Pair creation of bosons on a graph of five sites and six bonds

The a are boson annihilation operators. Enclose the lowest eigenvalue E₀ of
  (a) H = 11a₁†a₁ + 11a₂†a₂ + 11a₃†a₃ + 11a₄†a₄ + 11a₅†a₅ + (2a₁a₂ + 2a₁a₃ + 2a₂a₃ + 2a₂a₄ + 2a₃a₄ + 2a₃a₅ + h.c.)
  (b) H = 8a₁†a₁ + 8a₂†a₂ + 8a₃†a₃ + 8a₄†a₄ + 8a₅†a₅ + (a₁a₂ + a₁a₃ + a₂a₃ + a₂a₄ + a₃a₄ + a₃a₅ + h.c.)

Bounds are rounded outwards (lower ones down, upper ones up). Percentages come from the rounded numbers as printed.

(a) Write |A|² for A†A, and share each pair term between the squares of its two sites:
  |10a₁ + a₂† + a₃†|² = 2 + 100a₁†a₁ + a₂†a₂ + a₃†a₃ + (10a₁a₂ + 10a₁a₃ + a₃†a₂ + h.c.)
  |a₁† + 10a₂ + a₃† + a₄†|² = 3 + a₁†a₁ + 100a₂†a₂ + a₃†a₃ + a₄†a₄ + (10a₁a₂ + a₃†a₁ + a₄†a₁ + 10a₂a₃ + 10a₂a₄ + a₄†a₃ + h.c.)
  |a₁† + a₂† + 10a₃ + a₄† + a₅†|² = 4 + a₁†a₁ + a₂†a₂ + 100a₃†a₃ + a₄†a₄ + a₅†a₅ + (a₂†a₁ + 10a₁a₃ + a₄†a₁ + a₅†a₁ + 10a₂a₃ + a₄†a₂ + a₅†a₂ + 10a₃a₄ + 10a₃a₅ + a₅†a₄ + h.c.)
  |a₂† + a₃† + 10a₄|² = 2 + a₂†a₂ + a₃†a₃ + 100a₄†a₄ + (a₃†a₂ + 10a₂a₄ + 10a₃a₄ + h.c.)
  |a₃† + 10a₅|² = 1 + a₃†a₃ + 100a₅†a₅ + (10a₃a₅ + h.c.)
Subtracting these from H with weights 1/10, 1/10, 1/10, 1/10, 1/10 leaves R, where
  10R = −12 + 8a₁†a₁ + 7a₂†a₂ + 6a₃†a₃ + 8a₄†a₄ + 9a₅†a₅ − (a₂†a₁ + a₃†a₁ + 2a₄†a₁ + a₅†a₁ + 2a₃†a₂ + a₄†a₂ + a₅†a₂ + a₄†a₃ + a₅†a₄ + h.c.).
Its quadratic part is diagonally dominant, hence nonnegative, so E₀ ≥ −6/5 = −1.2.

For an upper bound, take (11 − a₁†a₂† − a₁†a₃† − a₂†a₃† − a₂†a₄† − a₃†a₄† − a₃†a₅†)|0⟩. With amplitudes v₀ and vᵢⱼ, pair couplings g and frequencies ω, the energy is 2v₀Σ gᵢⱼvᵢⱼ + Σ (ωᵢ + ωⱼ)vᵢⱼ² over the squared norm. So ⟨H⟩ = [22·(−12) + 22 + 22 + 22 + 22 + 22 + 22]/127 = −132/127 ≤ −1.0393.

Hence −1.2 ≤ E₀ ≤ −1.0393, a gap of 15% of the trial energy's depth below the vacuum (at 0). Numerically (uncertified) E₀ ≈ −1.1449, so the upper bound has 66% of the slack.

(b) Take
  |14a₁ + a₂† + a₃†|² = 2 + 196a₁†a₁ + a₂†a₂ + a₃†a₃ + (14a₁a₂ + 14a₁a₃ + a₃†a₂ + h.c.)
  |a₁† + 14a₂ + a₃† + a₄†|² = 3 + a₁†a₁ + 196a₂†a₂ + a₃†a₃ + a₄†a₄ + (14a₁a₂ + a₃†a₁ + a₄†a₁ + 14a₂a₃ + 14a₂a₄ + a₄†a₃ + h.c.)
  |a₁† + a₂† + 14a₃ + a₄† + a₅†|² = 4 + a₁†a₁ + a₂†a₂ + 196a₃†a₃ + a₄†a₄ + a₅†a₅ + (a₂†a₁ + 14a₁a₃ + a₄†a₁ + a₅†a₁ + 14a₂a₃ + a₄†a₂ + a₅†a₂ + 14a₃a₄ + 14a₃a₅ + a₅†a₄ + h.c.)
  |a₂† + a₃† + 14a₄|² = 2 + a₂†a₂ + a₃†a₃ + 196a₄†a₄ + (a₃†a₂ + 14a₂a₄ + 14a₃a₄ + h.c.)
  |a₃† + 14a₅|² = 1 + a₃†a₃ + 196a₅†a₅ + (14a₃a₅ + h.c.)
Subtracting these from H with weights 1/28, 1/28, 1/28, 1/28, 1/28 leaves R, where
  28R = −12 + 26a₁†a₁ + 25a₂†a₂ + 24a₃†a₃ + 26a₄†a₄ + 27a₅†a₅ − (a₂†a₁ + a₃†a₁ + 2a₄†a₁ + a₅†a₁ + 2a₃†a₂ + a₄†a₂ + a₅†a₂ + a₄†a₃ + a₅†a₄ + h.c.).
Its quadratic part is diagonally dominant, hence nonnegative, so E₀ ≥ −3/7 ≥ −0.4286.

For an upper bound, take (15 − a₁†a₂† − a₁†a₃† − a₂†a₃† − a₂†a₄† − a₃†a₄† − a₃†a₅†)|0⟩. So ⟨H⟩ = [30·(−6) + 16 + 16 + 16 + 16 + 16 + 16]/231 = −4/11 ≤ −0.3636.

Hence −0.4286 ≤ E₀ ≤ −0.3636, a gap of 18% of the trial energy's depth below the vacuum (at 0). Numerically E₀ ≈ −0.3832, so the lower bound has 70% of the slack.